Free energy of the spin-½ XY ferromagnet on the bilayer square lattice at T = 3

The infinite bilayer square lattice has sites A and B in each cell (x,y). The bonds are A–A(1,0), A–A(0,1), A–B, B–B(1,0), B–B(0,1) and their translates, where a bare letter means cell 0. Each site has Pauli matrices X, Y, Z, and H is the sum of −XᵢXⱼ − YᵢYⱼ over bonds. Bound f = −T ln tr e^(−H/T) per site.

Bounds are rounded outwards (lower ones down, upper ones up). Gaps and their scale Δ come from the printed numbers, and Δ is rounded up.

Cover the lattice with copies of a tile of N sites. The product of their Gibbs states gives Nf ≤ −T ln tr e^(−H_tile/T) + ⟨cut bonds⟩ (Gibbs–Bogoliubov). For a lower bound, put bonds related by H's symmetries in one class, and divide each coupling in the tile by the share of its class that the tiles keep. H is then the mean of that tiling's symmetric images, and as f is concave in H, Nf is at least the scaled tile's free energy.

The tile 1 = A, 2 = B has these levels, with Sᶻ = ΣZᵢ/2.
Sᶻ = 0: on ↑↓, ↓↑, [0, −2; −2, 0] gives −2, 2
Sᶻ = ±1: 0
The trace is e^(2/3) + 2 + e^(−2/3) ≈ 4.4612, and the cut bonds average zero, so f ≤ −2.2431. It lacks a class of bond, and so gives no lower bound.

The tile 1 = A(0,−1), 2 = B(0,−1), 3 = A, 4 = B, repeated by (1,0) and (0,2), has these levels.
Sᶻ = 0: on ↑↑↓↓, ↑↓↑↓, ↑↓↓↑, ↓↑↑↓, ↓↑↓↑, ↓↓↑↑, [0, 0, −2, −2, 0, 0; 0, 0, −2, −2, 0, 0; −2, −2, 0, 0, −2, −2; −2, −2, 0, 0, −2, −2; 0, 0, −2, −2, 0, 0; 0, 0, −2, −2, 0, 0] gives −4√2, 0 (×4), 4√2
Sᶻ = ±1: on ↑↑↑↓, ↑↑↓↑, ↑↓↑↑, ↓↑↑↑, [0, −2, −2, 0; −2, 0, 0, −2; −2, 0, 0, −2; 0, −2, −2, 0] gives −4, 0 (×2), 4
Sᶻ = ±2: 0
The trace is e^(1.8856) + 2e^(4/3) + 10 + 2e^(−4/3) + e^(−1.886) ≈ 24.857, so f ≤ −2.4098. Scaling 1–3, 2–4 by 4 makes the trace e^(5.49747) + 2e^(10/3) + 2e^(2) + 6 + 2e^(−2) + 2e^(−10/3) + e^(−5.50) ≈ 321.26, so f ≥ −4.3292.

The tile 1 = A(0,−1), 2 = B(0,−1), 3 = A, 4 = B, 5 = A(0,1), 6 = B(0,1), repeated by (1,0) and (0,3), has these levels.
Sᶻ = 0: −9.069, −2 − 2√2, −4.301, −2√3 (×2), −3.354, −2 (×2), 2 − 2√2, −0.122, 0.122, −2 + 2√2, 2 (×2), 3.354, 2√3 (×2), 4.301, 2 + 2√2, 9.069
Sᶻ = ±1: the characteristic polynomial has the factor E⁴ − 72E² + 640, and the levels are −7.849, −2√6, −3.223, −2√2 (×2), 0 (×5), 2√2 (×2), 3.223, 2√6, 7.849
Sᶻ = ±2: on ↑↑↑↑↑↓, ↑↑↑↑↓↑, ↑↑↑↓↑↑, ↑↑↓↑↑↑, ↑↓↑↑↑↑, ↓↑↑↑↑↑, [0, −2, −2, 0, 0, 0; −2, 0, 0, −2, 0, 0; −2, 0, 0, −2, −2, 0; 0, −2, −2, 0, 0, −2; 0, 0, −2, 0, 0, −2; 0, 0, 0, −2, −2, 0] gives −2 − 2√2, −2, 2 − 2√2, −2 + 2√2, 2, 2 + 2√2
Sᶻ = ±3: 0
With them unrounded, the trace is e^(3.02) + 2e^(2.62) + 2e^(1.63) + 3e^(1.61) + e^(1.43) + … ≈ 137.6, so f ≤ −2.4621. Scaling 1–3, 2–4, 3–5, 4–6 by 3 makes the trace e^(6.60) + 2e^(6.00) + e^(4.94) + 3e^(3.50) + 2e^(3.13) + … ≈ 2011, so f ≥ −3.8032.

These are the bounds from the most compact tiles found, with times that leave out that search.
N | bonds kept | f ≥ | f ≤ | time
2 | 1 of 5 | – | −2.2431 | 0.01 s
4 | 4 of 10 | −4.3292 | −2.4098 | 0.02 s
6 | 7 of 15 | −3.8032 | −2.4621 | 0.03 s
8 | 12 of 20 | −3.5025 | −2.5851 | 0.05 s
12 | 20 of 30 | −3.3497 | −2.6414 | 3 s

Now order the sites by y, then x, then letter. Give each a shield, a few earlier sites, and let h be its bonds to earlier sites. By strong subadditivity, f is at least the mean over sites of ⟨h⟩ − T[S(site and shield) − S(shield)]. Each term alone is at least −T ln λmax(R), where R is e^(−h/T) traced over the site.
A has the earlier neighbours A(−1,0), A(0,−1), and R has eigenvalues 2.000, 2.478 (×2), 2.957. Its shield then grows by B(−1,0), A(1,−1), B(0,−1), B(1,−1).
B has the earlier neighbours A, B(−1,0), B(0,−1), and R has eigenvalues 2.231 (×4), 2.744 (×2), 3.773 (×2). Its shield then grows by B(1,−1), B(2,−1), A(1,−1).
So −(3/2) ln(2.957 × 3.773) gives f ≥ −3.62. The Markov entropy decomposition instead minimizes that mean over density matrices that agree wherever their images under H's symmetries overlap, with shields grown to k sites. Its gap to the best tiling's f ≤ −2.6414 is given relative to Δ = 0.957, the most that the best lower bound lets f lie below −T ln 2.
k | unknown averages | f ≥ | gap/Δ | time
2 | 16 | −3.3440 | 73% | 0.1 s
3 | 29 | −3.2256 | 61% | 0.2 s
4 | 97 | −3.1168 | 50% | 0.4 s
5 | 432 | −3.0699 | 45% | 2 s
6 | 1404 | −3.0364 | 41% | 23 s

These are some uncertified averages in the density matrices that attain those bounds, with a dash where none of them holds the sites.
average | k = 2 | k = 3 | k = 6
⟨XX⟩ on A, A(1,0) | 0.452 | 0.444 | 0.413
⟨XX⟩ on A, B | 0.455 | 0.433 | 0.420
⟨XX⟩ on A, B(−1,0) | 0.564 | 0.353 | 0.320
⟨XX⟩ on A(−1,0), A(0,−1) | 0.574 | 0.569 | 0.327
⟨XX⟩ on A(0,−1), B(−1,0) | – | 0.468 | 0.311

With translations as the only lattice symmetry, k = 4 gives −3.1564. For comparison, the high-temperature series −T ln 2 − (5/2)T⁻¹ − (1/4)T⁻³ is no bound. It is set beside the bounds on f here.
T | k = 4 ≥ | tiles ≤ | series
12 | −8.533 | −8.456 | −8.526
6 | −4.622 | −4.437 | −4.577
3 | −3.117 | −2.641 | −2.922
3/2 | −2.888 | −2.082 | −2.780
3/4 | −2.952 | −1.975 | −4.446